The scattering parameter of the Woods–Saxon potential of radius 2 in the d wave, bounded by its Born series

In the continuum in three dimensions, H = −∇² + g v(r) (ħ = 1, mass ½), with v(r) = 1/(1 + e^(r − 2)). At zero energy and ℓ = 2 the radial function R approaches r² − a/r³. How tightly do N Born terms confine a at g = −3.1 and g = 100, and what changes with ℓ = 3?

Bounds are rounded outwards (lower ones down, upper ones up), as is the limit on the eigenvalues x, but coefficients in formulas go to the nearest. Percentages, except shares of μ, come from the printed numbers.

In the Born series a = m₀g − m₁g² + m₂g³ − …, each order inserts v and the zero-energy Green function min(r, s)²/(5 max(r, s)³) once more. Piecewise Taylor polynomials enclose these nested integrals in 0.8 s:

m₀ = ∫ r⁶ v dr/5 ≈ 1017.628
m₁ ≈ 81.71649, m₂ ≈ 14.62229, m₃ ≈ 3.225993, m₄ ≈ 0.7665518, m₅ ≈ 0.1877152, m₆ ≈ 0.04657497

These are moments of a positive measure μ on the eigenvalues x of the Birman–Schwinger kernel K = √v (−∇²)⁻¹ √v, and a = ∫ g dμ/(1 + gx). Here Tr K ≈ 0.70278 and Tr K² ≈ 0.087140, which exceeds each x², so 0 < x < 1/3.3. For g > −3.3, Jensen's inequality for dμ shows that 1017.63g/(1 + 0.0803009g) is below a for repulsion and above it for attraction. For x dμ it gives a ≤ 1017.63g − 81.7165g²/(1 + 0.178939g). For (1 − 3.3x)dμ, whose mean is (m₁ − 3.3m₂)/(m₀ − 3.3m₁) ≈ 0.0447387, it gives a ≥ 877.519g/(1 + 0.0447387g) + 140.110g/(1 + 10g/33). With m₀m₂ − m₁² ≈ 8202.5, m₀m₃ − m₁m₂ ≈ 2088.0 and m₁m₃ − m₂² ≈ 49.805, the two-point Gauss rule sharpens the first formula to (1017.63g + 177.326g²)/(1 + 0.254555g + 0.00607200g²). Decimals are shown rounded, while these formulas, the Born sums and the bounds use unrounded ones. The tables use such rules for N moments, fixing nodes at the ends of the range as needed (Radau, Lobatto), and gaps are relative to a as found by direct integration.

At g = −3.1 the sector has no bound state, since 3.1 < 3.3:
N | Born sum | lower | upper | gap
1 | −3155 | −52052 | −3154 | 868%
2 | −3940 | −16113 | −4200 | 212%
3 | −4376 | −10325 | −4918 | 96%
4 | −4673 | −8221 | −5387 | 50%
5 | −4893 | −6922 | −5576 | 24%
6 | −5060 | −6082 | −5624.1 | 8.1%
7 | −5188 | −5722 | −5631.52 | 1.6%
Direct integration (uncertified) gives −5632.49, so the four-term sum misses by 17% and the Gauss rule by 4.4%.

At g = 100 the series diverges, its radius being below m₀/m₁ ≈ 12.45:
N | Born sum | lower | upper | gap
1 | 101800 | 3250 | 101763 | 304%
2 | −715400 | 11269 | 75658 | 198%
3 | 1.391×10⁷ | 16478 | 58513 | 130%
4 | −3.087×10⁸ | 21508 | 50514 | 89%
5 | 7.357×10⁹ | 23517 | 41801 | 56%
6 | −1.804×10¹¹ | 28107 | 40211 | 37%
7 | 4.477×10¹² | 28659 | 35362 | 21%
Direct integration (uncertified) gives 32442, so the upper bound has 62% of the slack at N = 4.

With ℓ = 3, R approaches r³ − a/r⁴:
m₀ = ∫ r⁸ v dr/7 ≈ 42028.64
m₁ ≈ 829.2530, m₂ ≈ 61.14188, m₃ ≈ 6.575815
Now Tr K ≈ 0.50199 and Tr K² ≈ 0.032573, so 0 < x < 1/5.5. For g > −5.5, 40390.6g/(1 + 0.0131573g) + 1638.03g/(1 + 2g/11) ≤ a ≤ 42028.6g − 829.253g²/(1 + 0.0737313g). At g = −3.1 that is −142172 ≤ a ≤ −140619, around the integrated −141091, a gap of 1.1% instead of 96%. The Gauss rule (42028.6g + 4210.26g²)/(1 + 0.119907g + 0.000911073g²) gives a ≤ −141007. Numerically, the largest x is 1/7.015 instead of 1/3.986, and its share of μ 4.1% instead of 18%.